Density-matrix conditions for a six-site cluster with 10 bonds in the attractive Hubbard model

The six sites have one orbital each, and the 10 bonds are 1–2–3–4–5–6, 1–3, 1–5, 2–5, 3–5 and 3–6. The Hamiltonian is H = −Σ tᵢⱼhᵢⱼ + U Σ nᵢ↑nᵢ↓, where hᵢⱼ = Σσ (c†ᵢσ cⱼσ + h.c.) hops along a bond. The hopping tᵢⱼ is −0.3 on 3–4, 3–6, 4–5 and 5–6, and −1 on the other bonds, with U = −4.

We bound E₀, the lowest energy of this finite lattice model with four electrons and any spin, by minimizing ⟨H⟩ under conditions that every two-electron density matrix obeys. The dual solutions are verified in interval arithmetic.

Bounds are rounded outwards (lower ones down, upper ones up, after a tiny safety margin that can shift even round values). Gaps, gains and their percentages come from the printed numbers, and those marked ≤ are rounded up.

The one-electron levels are −1.161, −1 (twice), 0, 0.101 and 3.060, so four free electrons leave an open shell, with two in the two orbitals at −1. The best determinant found gives E₀ ≤ −9.9257 and a numerical eigenvector of spin 0 over 225 determinants gives E₀ ≤ −10.5347, a correlation energy of 0.6090.

Averaged over spin rotations and the eight permutations of the sites that preserve H, the one- and two-electron density matrices have 102 distinct entries, which fix ⟨H⟩ and are tied by ⟨Σnᵢ⟩ = 4 and ⟨c†c(Σnᵢ − 4)⟩ = 0. Condition D asks for ⟨A†A⟩ ≥ 0 for every combination A of products cc, which gives blocks of 21 singlet and 15 triplet pairs. Alone, it lets all 6 electron pairs take the ground state of two electrons with the one-body terms divided by 3. That energy is at least −4.2434 for a singlet and −0.7204 for a triplet, so E₀ ≥ 6×(−4.2434) = −25.4604.

Q does the same for c†c†, and G for c†c less a constant, with 36 charge and 36 spin operators. T1 and T2 ask for ⟨A†A + AA†⟩ ≥ 0 with A made of ccc or of c†cc, in which three-electron terms cancel; T2 has 216 spin-½ and 90 spin-3/2 operators. Symmetry splits the blocks further.

conditions | largest block | seconds | E₀ ≥ | gap/correlation energy
DQ | 9 | 0.05 | −25.251 | 2416%
DG | 12 | 0.1 | −10.5489 | 2.3%
DQG | 12 | 0.1 | −10.5489 | 2.3%
DQG + T1 | 17 | 0.2 | −10.5475 | 2.1%
DQG + T2 terms within a bond | 21 | 0.2 | −10.5427 | 1.3%
DQG + T2 terms on any two sites | 30 | 0.2 | −10.5390 | 0.71%
DQG + T1 + T2 | 54 | 0.6 | −10.5353 | 0.099%

The optima found violate the missing conditions by these lowest eigenvalues, for A with a unit vector of coefficients over distinct products of spin orbitals.

optimum | Q (singlet, triplet) | G (charge, spin) | T1 (spin ½, 3/2) | T2 (spin ½, 3/2)
D | −0.24, −0.24 | −1.2, −1.3 | −0.80, −0.80 | −1.3, −1.3
DQ | imposed | −1.0, −1.0 | −0.50, −0.50 | −1.0, −1.0
DG | ≥ 0, ≥ 0 | imposed | −0.0033, ≥ 0 | −0.0084, −0.0056
DQG | imposed | imposed | −0.0033, ≥ 0 | −0.0084, −0.0056
DQG + T1 | imposed | imposed | imposed | −0.0068, −0.0050

A most violated T2 operator at the DQG optimum has 3%, 37% and 60% of its weight on one, two and three sites. Of the 0.0136 that T1 and T2 gain together, T1 alone brings 10% and T2 within bonds 46%. Taking one block out of DQG lowers its unrounded bound by 14.395 for G's spin block and 0.048 for D's singlets, and by under 0.001 for G's charge block, D's triplets, Q's singlets or Q's triplets. Some of the uncertified optimal moments compare with the symmetry-averaged trial state's as follows.

moment | DQ | DQG | all five | trial state
⟨n₁⟩ | 0.834 | 0.944 | 0.949 | 0.949
⟨n₃⟩ | 0.840 | 1.035 | 1.041 | 1.042
⟨n₄⟩ | 0.325 | 0.021 | 0.010 | 0.010
⟨n₁↑n₁↓⟩ | 1.206 | 0.404 | 0.405 | 0.405
⟨n₃↑n₃↓⟩ | 1.214 | 0.448 | 0.449 | 0.450
⟨n₄↑n₄↓⟩ | 0.485 | 0.006 | 0.001 | 0.001
⟨h₁₂⟩ | −0.331 | −0.515 | −0.538 | −0.538
⟨h₁₃⟩ | −0.315 | −0.620 | −0.611 | −0.611
⟨h₃₄⟩ | −0.084 | −0.127 | −0.113 | −0.112
⟨h₃₅⟩ | −0.319 | −0.538 | −0.571 | −0.572
⟨S₁·S₂⟩ | −0.024 | −0.029 | −0.032 | −0.032
⟨S₁·S₃⟩ | −0.022 | −0.035 | −0.035 | −0.035
⟨S₃·S₄⟩ | −0.002 | −0.002 | −0.002 | −0.002
⟨S₃·S₅⟩ | −0.023 | −0.029 | −0.032 | −0.032
natural occupation 1 | 1.000 | 1.368 | 1.347 | 1.347
natural occupation 2 | 1.000 | 1.304 | 1.326 | 1.327
natural occupation 3 | 1.000 | 1.201 | 1.218 | 1.218
natural occupation 4 | 0.382 | 0.106 | 0.106 | 0.106

As the electron number N varies, the first three rungs give these lower bounds.

N | best determinant | trial spin | E₀ ≤ | DQ | DG | DQG | last gap/correlation energy
2 | −5.01092 | 0 | −5.32247 | −5.32248 | −5.32248 | −5.32248 | ≤0.01%
3 | −6.348 | 1/2 | −6.569 | −13.419 | −7.950 | −7.950 | 625%
4 | −9.9257 | 0 | −10.5347 | −25.251 | −10.5489 | −10.5489 | 2.3%
5 | −11.556 | 1/2 | −11.828 | −41.053 | −13.108 | −13.091 | 464%
6 | −15.091 | 0 | −15.559 | −60.001 | −15.607 | −15.596 | 7.9%